The best order of 9 unequal ions in a linear harmonic trap

9 classical particles move on the x axis: 4 of kind A (charge q = 1, trap energy 1.5x²), 3 of kind B (charge q = 1, trap energy 2x²) and 2 of kind C (charge q = 2, trap energy 0.5x²). A pair at distance r adds qq′/r. Find the order in the ground state, and enclose its energy E₀.

Bounds, including the cost of other orders, are rounded outwards (lower ones down, upper ones up), and the closest rival's energy down and its slack up. Percentages come from the printed bounds.

Clusters first. Write each trap energy as kx²/2. The k total 26, so Lagrange's identity bounds the trap energy below by Σ_pairs kk′r²/52, and each pair can be minimized alone.
pair | number | energy | best r | minimum
AA | 6 | (9/52)r² + 1/r | 1.424 | 1.0532
AB | 12 | (3/13)r² + 1/r | 1.294 | 1.1592
AC | 8 | (3/52)r² + 2/r | 2.588 | 1.1592
BB | 3 | (4/13)r² + 1/r | 1.176 | 1.2759
BC | 6 | (1/13)r² + 2/r | 2.351 | 1.2759
CC | 1 | (1/52)r² + 4/r | 4.703 | 1.2759
So E₀ ≥ 42.26. The sum of a triple's three such pair energies has the minimum (certified as below) AAA 3.525 (×4), ABA 3.651 (×18), AAC 3.522 (×12), ABB 3.949 (×12), ABC 3.689 (×24), CAC 3.602 (×4), BBB 4.271 (×1), BBC 3.969 (×6), CBC 3.828 (×3). Each pair lies in 7 triples, and dividing the total by 7 gives E₀ ≥ 44.56. The 126 clusters of 4, divided by 21, give 46.63. The 126 clusters of 5, divided by 35, give 48.34.

In a fixed order each pair energy is convex in x′ − x, so it lies above its tangent at trial positions, a constant force qq′/r². The particles then decouple. With G the net force on one from the others, minimizing kx²/2 − Gx gives E ≥ E_trial − Σ (kx − G)²/(2k) for that whole order. Take CAABBBAAC at −2.82, −1.46, −0.92, −0.44, 0, 0.44, 0.92, 1.46, 2.82. For each later particle, a row gives the distance, the pair energy and the force on that particle.
C₁ | 1.36, 1.47059, 1.081 | 1.9, 1.05263, 0.554 | 2.38, 0.84034, 0.353 | 2.82, 0.70922, 0.251 | 3.26, 0.6135, 0.188 | 3.74, 0.53476, 0.143 | 4.28, 0.46729, 0.109 | 5.64, 0.70922, 0.126
A₂ | 0.54, 1.85185, 3.429 | 1.02, 0.98039, 0.961 | 1.46, 0.68493, 0.469 | 1.9, 0.52632, 0.277 | 2.38, 0.42017, 0.177 | 2.92, 0.34247, 0.117 | 4.28, 0.46729, 0.109
A₃ | 0.48, 2.08333, 4.34 | 0.92, 1.08696, 1.181 | 1.36, 0.73529, 0.541 | 1.84, 0.54348, 0.295 | 2.38, 0.42017, 0.177 | 3.74, 0.53476, 0.143
B₄ | 0.44, 2.27273, 5.165 | 0.88, 1.13636, 1.291 | 1.36, 0.73529, 0.541 | 1.9, 0.52632, 0.277 | 3.26, 0.6135, 0.188
B₅ | 0.44, 2.27273, 5.165 | 0.92, 1.08696, 1.181 | 1.46, 0.68493, 0.469 | 2.82, 0.70922, 0.251
B₆ | 0.48, 2.08333, 4.34 | 1.02, 0.98039, 0.961 | 2.38, 0.84034, 0.353
A₇ | 0.54, 1.85185, 3.429 | 1.9, 1.05263, 0.554
A₈ | 1.36, 1.47059, 1.081
particle | G | kx | slack
C₁ | −2.805 | −2.82 | 0.00011
A₂ | −4.458 | −4.38 | 0.0010
A₃ | −2.694 | −2.76 | 0.00073
B₄ | −1.808 | −1.76 | 0.00029
B₅ | 0 | 0 | 0
B₆ | 1.808 | 1.76 | 0.00029
A₇ | 2.694 | 2.76 | 0.00073
A₈ | 4.458 | 4.38 | 0.0010
C₉ | 2.805 | 2.82 | 0.00011
The rows' pair energies sum to 6.39755 + 5.27342 + 5.40399 + 5.2842 + 4.75384 + 3.90406 + 2.90448 + 1.47059, and the trap adds 17.66080. The minimum for CAABBBAAC is therefore in [53.0486, 53.0530].

trial for CAABBBAAC | lower | upper | gap/E₀
equal spacing 0.7 from −2.8, matched to the equilibrium | 22 | 61 | 74%
equilibrium rounded to 0.1 | 51.6 | 53.2 | 3.0%
equilibrium rounded to 0.01 | 53.0486 | 53.0530 | 0.0083%
equilibrium rounded to 0.001 | 53.0525362 | 53.0525433 | 1.3×10⁻⁵%
Measured from the final upper bound, the cluster bounds leave 20%, 16%, 12% and 8.9%.

The closest rival, CAAABBBAC, taken at −2.85, −1.5, −0.96, −0.49, −0.05, 0.39, 0.85, 1.41, 2.78, has the unbalanced forces 0.006, 0.024, −0.04, −0.141, 0.185, −0.121, 0.024, 0.007, −0.012, so it can't go below its energy less its slack, 53.333 − 0.010 = 53.323. Certifying all 636 orders (up to reflection) at their equilibria, in interval arithmetic, took 1.4 s. The table has the lowest 14 and the highest two.
rank | order | spacings | E, at least
1 | CAABBBAAC | 1.35, 0.54, 0.48, 0.44, 0.44, 0.48, 0.54, 1.35 | 53.0525417
2 | CAAABBBAC | 1.35, 0.54, 0.47, 0.44, 0.44, 0.46, 0.56, 1.37 | 53.333
3 | CAABBABAC | 1.35, 0.54, 0.48, 0.44, 0.44, 0.45, 0.56, 1.36 | 53.363
4 | CAABABBAC | 1.35, 0.54, 0.48, 0.44, 0.43, 0.46, 0.56, 1.37 | 53.448
5 | CABABABAC | 1.36, 0.55, 0.45, 0.44, 0.44, 0.45, 0.55, 1.36 | 53.678
6 | CABAABBAC | 1.36, 0.55, 0.45, 0.44, 0.43, 0.46, 0.56, 1.36 | 53.768
7 | CAAABBABC | 1.35, 0.54, 0.47, 0.44, 0.44, 0.46, 0.50, 1.41 | 53.916
8 | CAABBAABC | 1.35, 0.54, 0.48, 0.44, 0.44, 0.46, 0.49, 1.40 | 53.956
9 | CAABABABC | 1.35, 0.54, 0.47, 0.43, 0.43, 0.46, 0.50, 1.41 | 54.036
10 | CAAABABBC | 1.35, 0.54, 0.47, 0.44, 0.43, 0.44, 0.51, 1.42 | 54.18
11 | CAAAABBBC | 1.35, 0.53, 0.46, 0.44, 0.43, 0.45, 0.51, 1.42 | 54.24
12 | CABABAABC | 1.36, 0.55, 0.45, 0.44, 0.44, 0.45, 0.49, 1.40 | 54.27
13 | CAABAABBC | 1.35, 0.54, 0.47, 0.43, 0.43, 0.44, 0.51, 1.41 | 54.30
14 | CABAABABC | 1.36, 0.55, 0.45, 0.43, 0.43, 0.46, 0.50, 1.41 | 54.36
635 | BAACCAABB | 0.46, 0.42, 0.50, 0.66, 0.51, 0.40, 0.41, 0.49 | 77.58
636 | BAAACCABB | 0.47, 0.43, 0.40, 0.51, 0.66, 0.49, 0.40, 0.48 | 77.74
The first equilibrium's energy is at most 53.0525418. So 53.0525417 ≤ E₀ ≤ 53.0525418, and the ground state is CAABBBAAC. Any inequivalent order costs at least 0.28 more, about 0.53% of E₀.